Overlapping pair projectors on a tetrahedron

Each site has d states, and Pᵢⱼ projects two sites on the pair state (i,j) = Σₖ|kk⟩/√d. Enclose the lowest eigenvalue E₀ of
  (a) H = −3P₁₂ − 2P₁₃ − 2P₁₄ − 2P₂₃ − 2P₂₄ − 3P₃₄, with d = 3
  (b) H = −P₁₂ − P₁₃ − P₁₄ − P₂₃ − P₂₄ − P₃₄, with d = 3
  (c) H = −2P₁₂ − 3P₁₃ − 2P₁₄ − 2P₂₃ − 3P₂₄ − 2P₃₄, with d = 4

Bounds, including intermediate ones, are rounded outwards (lower ones down, upper ones up). Percentages come from the rounded numbers as printed.

(a) Giving each term its own lowest eigenvalue, E₀ ≥ −14. Two projectors that share a site obey PP′P = P/d², so their ranges overlap by 1/d. Divide each bond's coupling into weights w for its two ends. Around one site, Σ wP is then at most the top eigenvalue of the Gram matrix with diagonal w and other entries √(ww′)/d. That matrix is diagonal plus rank one, so a number λ, no less than any w, is at least that eigenvalue if Σ w/(dλ − (d − 1)w) ≤ 1. Split −H into the left sides of
  (3/2)P₁₂ + P₁₃ + P₁₄ ≤ 2, as 1.5/3 + 1/4 + 1/4 = 1
  (3/2)P₁₂ + P₂₃ + P₂₄ ≤ 2, as 1.5/3 + 1/4 + 1/4 = 1
  P₁₃ + P₂₃ + (3/2)P₃₄ ≤ 2, as 1/4 + 1/4 + 1.5/3 = 1
  P₁₄ + P₂₄ + (3/2)P₃₄ ≤ 2, as 1/4 + 1/4 + 1.5/3 = 1
So E₀ ≥ −8.

For an upper bound, take 2a + b + c with a = (1,2)(3,4), b = (1,3)(2,4), c = (1,4)(2,3). Two such products, drawn together, form loops, and overlap by d^(loops − pairs). Pᵢⱼ multiplies that by 1 if i and j are an odd number of steps apart on a loop, by 1/d if an even number, and by 1/d² if on different loops. So
  ⟨a|H|a⟩ = −(6 + 8/9) = −62/9
  ⟨a|b⟩ = 1/3, ⟨a|H|b⟩ = −(1/3)(10 + 4/3) = −34/9
  ⟨a|c⟩ = 1/3, ⟨a|H|c⟩ = −(1/3)(10 + 4/3) = −34/9
  ⟨b|H|b⟩ = −(4 + 10/9) = −46/9
  ⟨b|c⟩ = 1/3, ⟨b|H|c⟩ = −(1/3)(8 + 6/3) = −10/3
  ⟨c|H|c⟩ = −(4 + 10/9) = −46/9
and ⟨H⟩ = [4·(−62/9) + 4·(−34/9) + 4·(−34/9) − 46/9 + 2·(−10/3) − 46/9]/[4 + 4·(1/3) + 4·(1/3) + 1 + 2·(1/3) + 1] = −8. The bounds meet, so E₀ = −8.

(b) Term by term, E₀ ≥ −6. Split −H into the left sides of
  (1/2)P₁₂ + (1/2)P₁₃ + (1/2)P₁₄ ≤ 5/6, as 0.5/1.5 + 0.5/1.5 + 0.5/1.5 = 1
  (1/2)P₁₂ + (1/2)P₂₃ + (1/2)P₂₄ ≤ 5/6, as 0.5/1.5 + 0.5/1.5 + 0.5/1.5 = 1
  (1/2)P₁₃ + (1/2)P₂₃ + (1/2)P₃₄ ≤ 5/6, as 0.5/1.5 + 0.5/1.5 + 0.5/1.5 = 1
  (1/2)P₁₄ + (1/2)P₂₄ + (1/2)P₃₄ ≤ 5/6, as 0.5/1.5 + 0.5/1.5 + 0.5/1.5 = 1
So E₀ ≥ −10/3 ≥ −3.3334.

For an upper bound, take a + b + c with a = (1,2)(3,4), b = (1,3)(2,4), c = (1,4)(2,3). So
  ⟨a|H|a⟩ = −(2 + 4/9) = −22/9
  ⟨a|b⟩ = 1/3, ⟨a|H|b⟩ = −(1/3)(4 + 2/3) = −14/9
  ⟨a|c⟩ = 1/3, ⟨a|H|c⟩ = −(1/3)(4 + 2/3) = −14/9
  ⟨b|H|b⟩ = −(2 + 4/9) = −22/9
  ⟨b|c⟩ = 1/3, ⟨b|H|c⟩ = −(1/3)(4 + 2/3) = −14/9
  ⟨c|H|c⟩ = −(2 + 4/9) = −22/9
and ⟨H⟩ = [−22/9 + 2·(−14/9) + 2·(−14/9) − 22/9 + 2·(−14/9) − 22/9]/[1 + 2·(1/3) + 2·(1/3) + 1 + 2·(1/3) + 1] = −10/3 ≤ −3.3333. The bounds meet, so E₀ = −10/3 ≈ −3.3333.

(c) Term by term, E₀ ≥ −14. Split −H into the left sides of
  P₁₂ + (3/2)P₁₃ + P₁₄ ≤ 1.83, as 1/4.32 + 1.5/2.82 + 1/4.32 ≤ 0.9949
  P₁₂ + P₂₃ + (3/2)P₂₄ ≤ 1.83, as 1/4.32 + 1/4.32 + 1.5/2.82 ≤ 0.9949
  (3/2)P₁₃ + P₂₃ + P₃₄ ≤ 1.83, as 1.5/2.82 + 1/4.32 + 1/4.32 ≤ 0.9949
  P₁₄ + (3/2)P₂₄ + P₃₄ ≤ 1.83, as 1/4.32 + 1.5/2.82 + 1/4.32 ≤ 0.9949
So E₀ ≥ −7.32.

For an upper bound, take 2a + b + c with a = (1,3)(2,4), b = (1,2)(3,4), c = (1,4)(2,3). So
  ⟨a|H|a⟩ = −(6 + 8/16) = −13/2
  ⟨a|b⟩ = 1/4, ⟨a|H|b⟩ = −(1/4)(10 + 4/4) = −11/4
  ⟨a|c⟩ = 1/4, ⟨a|H|c⟩ = −(1/4)(10 + 4/4) = −11/4
  ⟨b|H|b⟩ = −(4 + 10/16) = −37/8
  ⟨b|c⟩ = 1/4, ⟨b|H|c⟩ = −(1/4)(8 + 6/4) = −19/8
  ⟨c|H|c⟩ = −(4 + 10/16) = −37/8
and ⟨H⟩ = [4·(−13/2) + 4·(−11/4) + 4·(−11/4) − 37/8 + 2·(−19/8) − 37/8]/[4 + 4·(1/4) + 4·(1/4) + 1 + 2·(1/4) + 1] = −124/17 ≤ −7.2941.

Hence −7.32 ≤ E₀ ≤ −7.2941, a gap of 0.40% of the trial energy's depth below the spectrum's mean (at −7/8). Numerically (uncertified) E₀ ≈ −7.3028, so the lower bound has 66% of the slack.